How much do the electrons of Sm¹²⁺ repel?

Sm¹²⁺ (tin-like samarium) has 50 electrons and a fixed nucleus, with H = Σᵢ(−½∇ᵢ² − 62/rᵢ) + W (continuum, nonrelativistic, atomic units), where W sums 1/rᵢⱼ over 1225 pairs. Bound ⟨W⟩ and ⟨Σ1/rᵢ⟩ in an exact ground state, of energy E.

Bounds are rounded outwards (lower ones down, upper ones up). The gap and percentages come from the printed numbers.

The Hartree–Fock determinant [Kr] 4d¹⁰ 4f³ 5s ⁵I° gives E ≤ −9994. So for any number t, a lower bound L on H + tW gives, in the ground state, t⟨W⟩ ≥ L − E ≥ L + 9994. Smearing the 50 electrons to Gaussians of width s lowers their repulsion, and their difference from a screening charge (charges q shaped like exp(−r²/a²)) has a positive Coulomb energy. Dropping that square gives Onsager's inequality W ≥ Σᵢu(rᵢ) − D, with u(r) = maxₛ[Σq erf(r/√(a² + s²))/r − 1/(√(2π)s)] and D = ΣΣqq′/√(π(a² + a′²)). That leaves independent electrons, whose lowest levels we add up. At t = 0, (q, a) = (1.8, 0.024), (5.8, 0.07), (16.6, 0.18), (25.8, 0.54) gives D ≤ 3511.50 (the unrounded sum of self-energies near 53.9, 192, 611, 492 and cross terms near 159, 186, 96.9, 563, 310, 849). At a few radii, with one term for each Gaussian and the smeared electron's self-energy last, adding the terms as rounded:

r | best s | u(r) | screened charge 62 − ru
0.01 | 0.016 | 68 + 91 + 104 + 54 − 25 = 292 | 59.1
0.03 | 0.021 | 49 + 85 + 102 + 54 − 19 = 271 | 53.9
0.1 | 0.042 | 17.9 + 53.2 + 92.3 + 53.1 − 9.5 = 207.0 | 41.3
0.3 | 0.10 | 6.0 + 19.3 + 53.2 + 48.2 − 4.0 = 122.7 | 25.2
1 | 0.34 | 1.80 + 5.80 + 16.60 + 25.11 − 1.17 = 48.14 | 13.9
3 | 1.3 | 0.60 + 1.93 + 5.53 + 8.58 − 0.31 = 16.33 | 13.0

Lower bounds on the filled levels of −½∇² − 62/r + u are 1s² −1645.38, 2s² −269.71, 2p⁶ −257.79, 3s² −66.25, 3p⁶ −60.75, 3d¹⁰ −50.20, 4s² −19.67, 4p⁶ −17.48, 4d¹⁰ −13.48, 4f⁴ −8.51, so E ≥ −6688.98 − 3511.50 ≥ −10201. That gap, 207 or 2.1% of the upper bound's size, gets divided by t, so t can't be small, while a large t distorts the atom.

The ground state's kinetic energy is |E| (virial theorem), so rescaling it gives the sharper 2|E| − t⟨W⟩ ≤ 2√(|E||L|). As |E| − √(|E||L|) grows with |E| here, 9994 may stand for |E|. The table shows both versions.

t | L | ⟨W⟩, plain | ⟨W⟩, rescaled
−1 | −14175 | ≤ 4181 | ≤ 3817
−0.95 | −13943 | ≤ 4157 | ≤ 3812
−0.7 | −12830 | ≤ 4052 | ≤ 3799
−0.5 | −12004 | ≤ 4020 | ≤ 3836
−0.3 | −11236 | ≤ 4140 | ≤ 4019
−0.2 | −10875 | ≤ 4405 | ≤ 4312
−0.1 | −10530 | ≤ 5360 | ≤ 5290
0.1 | −9892 | ≥ 1020 | ≥ 1022
0.2 | −9603 | ≥ 1955 | ≥ 1974
0.3 | −9332 | ≥ 2206 | ≥ 2244
0.5 | −8859 | ≥ 2270 | ≥ 2338
0.7 | −8466 | ≥ 2182 | ≥ 2273
1 | −7999 | ≥ 1995 | ≥ 2105

At t = −0.7, with u and D multiplied by 0.3, (q, a) = (1.6, 0.023), (6.5, 0.066), (16.2, 0.16), (25.7, 0.35) gives 0.3D ≤ 1387.39 (the unrounded sum of self-energies near 13.3, 76.6, 196, 226 and cross terms near 50.4, 54.3, 39.7, 206, 159, 366) and, per electron, the lower bounds 1s² −1824.44, 2s² −405.18, 2p⁶ −400.85, 3s² −160.46, 3p⁶ −158.14, 3d¹⁰ −153.78, 4s² −83.55, 4p⁶ −82.33, 4d¹⁰ −80.07, 4f⁴ −77.15, so H + tW ≥ −11442.28 − 1387.39 ≥ −12830. Hence ⟨W⟩ ≤ 2(9994 − √(9994 × 12830))/(−0.7) ≤ 3799.

At t = 0.5, with u and D multiplied by 1.5, (q, a) = (2.2, 0.027), (7.2, 0.084), (18.8, 0.25), (14.3, 0.99) gives 1.5D ≤ 3571.96 (the unrounded sum of self-energies near 107, 369, 846, 124 and cross terms near 304, 278, 53.8, 869, 175, 446) and, per electron, the lower bounds 1s² −1570.62, 2s² −220.05, 2p⁶ −204.19, 3s² −37.58, 3p⁶ −31.20, 3d¹⁰ −19.10, 4s² −4.75, 4p⁶ −2.83, 14 at the edge of the continuum −0.01, so H + tW ≥ −5286.46 − 3571.96 ≥ −8859. Hence ⟨W⟩ ≥ 2(9994 − √(9994 × 8859))/0.5 ≥ 2338.

So 2338 ≤ ⟨W⟩ ≤ 3799, around the determinant's 3314. The width is 44% of that value and 7.1 times the energy gap, and rescaling removed 17% of the plain interval. The virial theorem also gives 62⟨Σ1/rᵢ⟩ = ⟨W⟩ + 2|E|, so ⟨Σ1/rᵢ⟩ is between (2338 + 19988)/62 ≥ 360 and (3799 + 20402)/62 ≤ 391. The determinant has 2 × 61.5 + 2 × 14.3 + 6 × 14.3 + 2 × 5.4 + 6 × 5.3 + 10 × 5.2 + 2 × 2.3 + 6 × 2.2 + 10 × 2.0 + 3 × 1.7 + 1 × 1.1 ≈ 376, subshell by subshell. The ratio of repulsion to nuclear attraction, ⟨W⟩/(⟨W⟩ + 2|E|), lies between 0.102 and 0.160.